Ground state of 23 particles with the Coulomb repulsion 1/r on a ring torus

23 identical classical particles lie on the torus (ρ − 2)² + z² = 1 (ρ is the distance from the z axis). Each of the 253 pairs adds v = 1/r, with r the straight-line distance. Enclose the lowest energy E₀ over all configurations.

Bounds are rounded outwards (lower ones down, upper ones up). Gaps come from the printed bounds, and shares of the gap are rounded so that they add up.

The tangent in r² at r = 4.34 gives v ≥ 0.34562 − 0.0061165r² (rounded outwards). All points lie in a ball of squared radius 9, so Σ_pairs r² ≤ 4761, and E₀ ≥ 58.3. A regular 23-gon at ρ = 3 has the distances 0.817, 1.619, 2.39, 3.118, 3.787, 4.385, 4.902, 5.327, 5.654, 5.875, 5.986. Unrounded, they give v = 1.224, 0.6177, 0.4183, 0.3208, 0.2641, 0.2280, 0.2040, 0.1877, 0.1769, 0.1702, 0.1671, so E₀ ≤ 91.52.

The best of 600 numerical descents (point group C2), with its particles grouped by place on the meridian, and with distances and energies from the unrounded positions:
particles | ρ | z | azimuths φ (°) | nearest r | Σv within
8 | 2.4 to 2.78 | 0.62 to 0.92 | 0 47 93 139 188 234 276 309 | 1.43 to 1.5 | 8.86055
7 | 2.99 to 3 | −0.17 to 0.17 | 22 70 116 163 211 256 337 | 1.43 to 1.48 | 5.52500
8 | 2.4 to 2.78 | −0.92 to −0.62 | 45 94 140 186 233 284 316 359 | 1.43 to 1.5 | 8.86055
Pairs between rows add 19.31586 (1 with 2), 19.88513 (1 with 3), 19.31586 (2 with 3). The total, verified and rounded up, gives E₀ ≤ 81.763.

Let K(x, x′) = Σ_m K_m(s, s′) cos m(φ − φ′), s being the place on the meridian. If each K_m is a positive semidefinite form in a few functions of s, then Σ_ij K, with i = j included, is a sum of squares. Subtracting it and sharing the one-body terms among the pairs gives E₀ ≥ 253 min [v − 2K(x, x′) + W(x) + W(x′)] with W = −K(x, x)/22. With functions adapted to the trial configuration above, a semidefinite program picks K at sampled positions, and the minimum is then bounded rigorously on small cells that cover all positions. Its dual, the relaxed optimum, is a pair distribution that no configuration need have. The table gives its (uncertified) particle count and mean z in zones cut midway between the rows above. Gaps are relative to 23a|v′(a)| = 15.6, with a = 1.47 the median nearest distance.
functions for m = 0, 1, … | relaxed optimum | lower bound | gap | seconds
4 2 2 1 | 0.63 at 0.52, 22.04 at −0.02, 0.33 at −0.61 | 73.36 | 54% | 4.8
6 3 3 2 1 1 | 11.18 at 0.65, 0.63 at 0.01, 11.19 at −0.65 | 79.32 | 16% | 6.0
7 5 5 4 3 2 2 1 1 | 11.27 at 0.7, 0.45 at −0.01, 11.28 at −0.7 | 81.389 | 2.4% | 7.0
10 9 7 7 6 5 4 3 3 2 1 1 | 7.68 at 0.84, 7.67 at ≈0, 7.65 at −0.84 | 81.704 | 0.38% | 13
12 11 11 10 9 8 7 6 5 5 4 3 3 2 1 1 | 7.66 at 0.85, 7.68 at ≈0, 7.66 at −0.85 | 81.716 | 0.30% | 27

Of the best kernel's gap of 0.047 (with shares from unrounded values), 33% is the trial's Σ_ij K, led by m = 10 (5%), m = 3 (5%), m = 2 (4%) and m = 4 (4%). Passing from sampled positions to whole cells loses 35%, and the rest is pairs above the minimum.

In all, 81.716 ≤ E₀ ≤ 81.763, a gap of 0.30% against the tangent's 150%.